Weighted clusters for the spin-1/2 Heisenberg model on the Union Jack lattice, J = (1, 1)

Spins 1/2 sit on the infinite Union Jack lattice (the dual of the tiling 4.8²). Its 2D cell has two sites (A, B), and A(1,0) is A shifted by (1,0) cells. Each cell's six bonds form two symmetry classes:
class 1, J₁ = 1: A–A(1,0), A–A(0,1) (making a connected net)
class 2, J₂ = 1: A–B, A–B(1,0), A–B(0,−1), A–B(1,−1) (making a connected net)
H = Σ J Sᵢ·Sⱼ counts each bond once, with ħ = 1. Bound the ground-state energy per site, e.

Bounds are rounded outwards (lower ones down, upper ones up), and a tiny safety margin can shift even round values. Unless stated otherwise, gaps and percentages come from the printed numbers.

Let c₁, c₂ be the means of ⟨S·S⟩ over each class. Then e = c₁ + 2c₂. Adding angular momenta shows c₁ + 2c₂ ≥ −3/4 on a triangle (A, B, A(0,1)). Multiplying by 1 gives e ≥ −0.7500.

Any state bounds e from above. These repeat a unit along the given cell vectors, perhaps with commuting or disjoint gates on top, so that interval arithmetic can evaluate them on the infinite lattice.
optimized unit | repeated by | e ≤
four unentangled spins | (1,1) (1,−1) | −0.375 + 10⁻⁶
four spins with 12 commuting gates exp(−iθSᶻSᶻ), one a bond, in local axes | (1,1) (1,−1) | −0.4962
one 16-site cluster | (2,2) (2,−2) | −0.4931
one 16-site cluster joined by three 4-site gates | (2,2) (2,−2) | −0.5224

For Anderson's cluster bound, spread one cell's total couplings, 2 for c₁ and 4 for c₂, over the matching terms in a cluster, to make an operator W. Averaged over its symmetry copies, ⟨W⟩ = 2e in the ground state, so e ≥ λ/2 for its lowest eigenvalue λ. The weights can be tuned, and other terms added with weights that cancel over equivalent places, since neither changes that average. These are six of 50 clusters tried with tuned weights, each the best trade-off of bound and simplicity in its size range, except V, picked as a weaker contrast:
I, a class-1 bond with two of its twelve neighbours: A, A(1,0), B(1,0), B(1,−1)
II, A with seven of its eight neighbours: A, A(−1,0), B, B(0,−1), A(0,1), A(0,−1), B(1,0), B(1,−1)
III, A with its eight neighbours: A, B, B(1,0), B(0,−1), B(1,−1), A(1,0), A(−1,0), A(0,1), A(0,−1)
IV, A with its eight neighbours and four further sites: A, A(−1,0), B, B(0,−1), A(0,1), A(0,−1), A(1,0), B(1,0), B(1,−1), A(−1,1), A(−1,−1), B(−1,0), B(−1,−1)
V, B with its four neighbours and eight further sites: B, A, A(−1,0), A(0,1), A(−1,1), B(1,0), B(−1,0), B(0,1), B(0,−1), B(1,1), B(1,−1), B(−1,1), B(−1,−1)
VI, a class-1 bond with its twelve neighbours and two further sites: A, A(1,0), B(1,0), B(1,−1), A(−1,0), A(2,0), A(0,1), A(0,−1), A(1,1), A(1,−1), B(1,1), B(1,−2), B, B(0,−1), B(2,0), B(2,−1)

The table has certified lower bounds on e, with the number of free weights in brackets. The gap is from a row's best bound to the best trial state's energy, relative to that energy's magnitude, 0.5224.
cluster | sites | bonds by class | equal weights | tuned weights | added pair terms | added four-site terms | gap | seconds
I | 4 | 1+4 | −0.7501 | none free | none free | none free | 44% | <0.1
II | 8 | 3+10 | −0.7511 | −0.6188 (5) | −0.6147 (9) | −0.5997 (63) | 15% | 0.3
III | 9 | 4+12 | −0.7787 | −0.5996 (1) | none free | none free | 15% | 0.1
IV | 13 | 8+18 | −0.6861 | −0.5899 (12) | −0.5795 (31) | not run | 11% | 3
V | 13 | 4+16 | −0.6881 | −0.6258 (2) | −0.6083 (6) | −0.5965 (53) | 14% | 5
VI | 16 | 9+24 | −0.6484 | −0.5788 (8) | −0.5702 (24) | not run | 9.2% | 17
On VI, tuned weights close 55% of the gap from −0.6484 and added pair terms 6.8%.

Number the sites of VI from 1 to 16. Each row's terms share its weight evenly.
for | terms | equal weight | mean in a ground state of that W | tuned weight
c₁ | 1–2 | 2/9 | −0.340 | 0.43
c₁ | 1–5, 2–6 | 4/9 | −0.113 | 0.41
c₁ | 1–7, 1–8, 2–9, 2–10 | 8/9 | −0.134 | 1.02
c₁ | 7–9, 8–10 | 4/9 | 0.010 | 0.14
c₂ | 1–3, 1–4, 2–3, 2–4 | 2/3 | −0.136 | 1.53
c₂ | 1–13, 1–14, 2–15, 2–16 | 2/3 | −0.013 | 1.06
c₂ | 3–7, 3–9, 4–8, 4–10 | 2/3 | −0.323 | 0.61
c₂ | 5–13, 5–14, 6–15, 6–16 | 2/3 | −0.440 | 0.26
c₂ | 7–11, 8–12, 9–11, 10–12 | 2/3 | −0.327 | 0.17
c₂ | 7–13, 8–14, 9–15, 10–16 | 2/3 | −0.346 | 0.37
Equal weights let c₂ be −0.440 on 5–13 but −0.013 on the equivalent 1–13. Tuning gives these two terms the weights 0.065 and 0.27, and both means become −0.255 in a mixture of the tuned W's lowest states. For total Sᶻ = 0, 1, 2, 3, 4, W's lowest levels are −1.1576, −1.1576, −1.1572, −1.1344, −1.0924, and no other sector goes below the least of them. With these rounded weights, interval Cholesky factorization proves W ≥ −1.1576, so e ≥ −0.5788.

That optimum still tells apart operators that the lattice makes equivalent. Added terms equalize the sets (a), (b) and (c) in turn, each the best of up to four tried, using nine of the 16 further free weights.
set | added terms | mean just before its turn | weight
(a) | S·S on 1–11, 1–12, 2–11, 2–12 | −0.062 | 0.06
(a) | S·S on 1–15, 1–16, 2–13, 2–14 | −0.050 | 0.13
(a) | S·S on 3–5, 3–6, 4–5, 4–6 | −0.100 | 0
(a) | S·S on 3–8, 3–10, 4–7, 4–9 | −0.096 | −0.19
(a) | S·S on 7–14, 8–13, 9–16, 10–15 | −0.081 | 0.13
(a) | S·S on 7–15, 8–16, 9–13, 10–14 | −0.142 | −0.13
(b) | S·S on 3–4 | 0.178 | −0.13
(b) | S·S on 3–11, 4–12 | 0.190 | −0.02
(b) | S·S on 3–13, 3–15, 4–14, 4–16 | 0.184 | −0.04
(b) | S·S on 13–14, 15–16 | 0.206 | 0.19
(c) | S·S on 1–9, 1–10, 2–7, 2–8 | 0.168 | −0.14
(c) | S·S on 5–7, 5–8, 6–9, 6–10 | 0.189 | 0.14
The ten earlier weights are now 0.55, 0.39, 1.02, 0.04, 1.56, 1.17, 0.6, 0.27, 0.12, 0.28. With this rounding, W ≥ −1.1439, so e ≥ −0.5720, a gain of 0.0068. With unrounded weights, the three steps bring 65%, 23% and 12% of the gain. The table's −0.5702 comes from a separate certificate, with all 24 free weights tuned to seven decimals.

The best lower bound is the table's entry for VI with added pair terms, whose certificate isn't printed. So −0.5702 ≤ e ≤ −0.5224, which is 0.1474 to 0.1952 below the unentangled state's −0.375. Diagonalizing 20 sites with periods (3,−1) (1,3) gives an uncertified −0.5478.
uncertified mean | optimum of cluster VI | best trial state | difference × coefficient in e
c₁ | −0.0833 | −0.0604 | 0.0229
c₂ | −0.2434 | −0.2310 | 0.0248
The last column adds up to 0.0477, which differs from cluster VI's gap of 0.0478 owing to rounding.

Retuning cluster IV, without added terms, at other values of J₂ gives these bounds, beside its uncertified means:
J₂ | e ≥ | c₁ | c₂
0.25 | −0.3848 | −0.36 | −0.04
0.5 | −0.4177 | −0.33 | −0.09
0.75 | −0.4851 | −0.22 | −0.18
1.25 | −0.7283 | −0.003 | −0.29
1.5 | −0.8805 | 0.07 | −0.32
2 | −1.2182 | 0.18 | −0.35
Used as a trial state at another J₂, the original ground state has energy e + (2c₂)(J₂ − 1), which can't be below that row's bound. Since e ≤ −0.5224, J₂ = 2 gives c₂ ≥ (−1.2182 + 0.5224)/2 ≥ −0.348 and J₂ = 0.5 gives c₂ ≤ (−0.4177 + 0.5224)/(−1) ≤ −0.104.